Concavity in a coupling for Rydberg atoms with blockade on a wheel with six spokes

The bonds ⟨ij⟩ are 1–2, 1–6, 1–7, 2–3, 2–7, 3–4, 3–7, 4–5, 4–7, 5–6, 5–7, 6–7. Each atom is 0 or 1 (excited, at energy δ), and bonded atoms are never both excited. Each allowed flip has amplitude −g. Bound the lowest eigenvalue E(δ) over the whole range given, and at its midpoint the ground-state mean O of dH/dδ, which is the number of excited sites.
  (a) g = 1; −2 ≤ δ ≤ 0
  (b) g = 1; −3 ≤ δ ≤ 1
  (c) g = 1; −1 ≤ δ ≤ 1
  (d) g = 2; −4 ≤ δ ≤ 2

Bounds are rounded outwards (lower ones down, upper ones up). Percentages come from the rounded numbers as printed.

(a) No off-diagonal element is positive, so by Perron–Frobenius some ground state is nonnegative and has every symmetry. Up to the site permutations (1 2 3 4 5 6) and (1 3)(4 6), the amplitudes (with their weights) are ψ₁ on 0000000 (1), ψ₂ on 1000000 (6), ψ₃ on 0000001 (1), ψ₄ on 1010000 (6), ψ₅ on 1001000 (3), ψ₆ on 1010100 (2). The weight w counts the configurations that share an amplitude. H is symmetric for the squared norm Σ wψ², and ⟨H⟩ = Σ wψ(Hψ)/Σ wψ². On the amplitudes, H acts as
  (Hψ)₁ = −6ψ₂ − ψ₃
  (Hψ)₂ = −ψ₁ + δψ₂ − 2ψ₄ − ψ₅
  (Hψ)₃ = −ψ₁ + δψ₃
  (Hψ)₄ = −2ψ₂ + 2δψ₄ − ψ₆
  (Hψ)₅ = −2ψ₂ + 2δψ₅
  (Hψ)₆ = −3ψ₄ + 3δψ₆

For any positive ψ, the lowest level is a weighted average of the entry-by-entry ratios Hψ/ψ, as the overlap of ψ with that nonnegative ground state shows. So the least ratio is a lower bound (Barta). Barta's bound at the two ends:
  at δ = −2, ψ = (7, 8, 2, 15, 5, 34) gives Hψ = (−50, −58, −11, −110, −36, −249) and E ≥ −22/3 ≥ −7.34
  at δ = 0, ψ = (58, 33, 16, 23, 18, 19) gives Hψ = (−214, −122, −58, −85, −66, −69) and E ≥ −122/33 ≥ −3.70
A minimum of linear functions is concave, so in between E lies above the chord through these bounds: E ≥ −3.7 + 1.82δ.

The trial state (11, 9, 3, 10, 6, 14) gives
  E ≤ [−627 − 1998 − 33 − 1920 − 324 − 840 + (486 + 9 + 1200 + 216 + 1176)δ]/(121 + 486 + 9 + 600 + 108 + 392) = (−5742 + 3087δ)/1716,
so −5.520 ≤ E(−1) ≤ −5.14. The midpoint's ground state is a trial state at both ends, so E(midpoint ± s) ≤ E(midpoint) ± sO. Thus (−3.7 + 5.14) ≤ O ≤ (−5.14 + 7.34), or 1.440 ≤ O ≤ 2.200. Numerically (uncertified) E(−1) ≈ −5.146 and O ≈ 1.818, so the range is 42% of |O|.

(b) Now
  (Hψ)₁ = −6ψ₂ − ψ₃
  (Hψ)₂ = −ψ₁ + δψ₂ − 2ψ₄ − ψ₅
  (Hψ)₃ = −ψ₁ + δψ₃
  (Hψ)₄ = −2ψ₂ + 2δψ₄ − ψ₆
  (Hψ)₅ = −2ψ₂ + 2δψ₅
  (Hψ)₆ = −3ψ₄ + 3δψ₆

Barta's bound at the two ends:
  at δ = −3, ψ = (4, 6, 1, 16, 4, 51) gives Hψ = (−37, −58, −7, −159, −36, −507) and E ≥ −169/17 ≥ −9.95
  at δ = 1, ψ = (55, 23, 15, 11, 10, 6) gives Hψ = (−153, −64, −40, −30, −26, −15) and E ≥ −64/23 ≥ −2.79
The chord gives E ≥ −4.58 + 1.79δ.

The trial state (11, 9, 3, 10, 6, 14) gives
  E ≤ [−627 − 1998 − 33 − 1920 − 324 − 840 + (486 + 9 + 1200 + 216 + 1176)δ]/(121 + 486 + 9 + 600 + 108 + 392) = (−5742 + 3087δ)/1716,
so −6.370 ≤ E(−1) ≤ −5.14. The ends then give (−2.79 + 5.14)/2 ≤ O ≤ (−5.14 + 9.95)/2, or 1.175 ≤ O ≤ 2.405. Numerically E(−1) ≈ −5.146 and O ≈ 1.818, so the range is 68% of |O|.

(c) Now
  (Hψ)₁ = −6ψ₂ − ψ₃
  (Hψ)₂ = −ψ₁ + δψ₂ − 2ψ₄ − ψ₅
  (Hψ)₃ = −ψ₁ + δψ₃
  (Hψ)₄ = −2ψ₂ + 2δψ₄ − ψ₆
  (Hψ)₅ = −2ψ₂ + 2δψ₅
  (Hψ)₆ = −3ψ₄ + 3δψ₆

Barta's bound at the two ends:
  at δ = −1, ψ = (44, 36, 11, 41, 23, 57) gives Hψ = (−227, −185, −55, −211, −118, −294) and E ≥ −227/44 ≥ −5.16
  at δ = 1, ψ = (55, 23, 15, 11, 10, 6) gives Hψ = (−153, −64, −40, −30, −26, −15) and E ≥ −64/23 ≥ −2.79
The chord gives E ≥ −3.975 + 1.185δ.

The trial state (12, 7, 3, 5, 4, 4) gives
  E ≤ [−540 − 1092 − 36 − 540 − 168 − 120 + (294 + 9 + 300 + 96 + 96)δ]/(144 + 294 + 9 + 150 + 48 + 32) = (−2496 + 795δ)/677,
so −3.975 ≤ E(0) ≤ −3.68. The ends then give (−2.79 + 3.68) ≤ O ≤ (−3.68 + 5.16), or 0.890 ≤ O ≤ 1.480. Numerically E(0) ≈ −3.689 and O ≈ 1.144, so the range is 52% of |O|.

(d) Now
  (Hψ)₁ = −12ψ₂ − 2ψ₃
  (Hψ)₂ = −2ψ₁ + δψ₂ − 4ψ₄ − 2ψ₅
  (Hψ)₃ = −2ψ₁ + δψ₃
  (Hψ)₄ = −4ψ₂ + 2δψ₄ − 2ψ₆
  (Hψ)₅ = −4ψ₂ + 2δψ₅
  (Hψ)₆ = −6ψ₄ + 3δψ₆

Barta's bound at the two ends:
  at δ = −4, ψ = (7, 8, 2, 15, 5, 34) gives Hψ = (−100, −116, −22, −220, −72, −498) and E ≥ −44/3 ≥ −14.67
  at δ = 2, ψ = (55, 23, 15, 11, 10, 6) gives Hψ = (−306, −128, −80, −60, −52, −30) and E ≥ −128/23 ≥ −5.57
The chord gives E ≥ −8.606 + 1.516δ, with its left end kept and its slope rounded down.

The trial state (15, 10, 4, 9, 6, 9) gives
  E ≤ [−1920 − 4680 − 120 − 3132 − 720 − 972 + (600 + 16 + 972 + 216 + 486)δ]/(225 + 600 + 16 + 486 + 108 + 162) = (−11544 + 2290δ)/1597,
so −10.122 ≤ E(−1) ≤ −8.66. The ends then give (−5.57 + 8.66)/3 ≤ O ≤ (−8.66 + 14.67)/3, or 1.030 ≤ O ≤ 2.004. Numerically E(−1) ≈ −8.666 and O ≈ 1.445, so the range is 67% of |O|.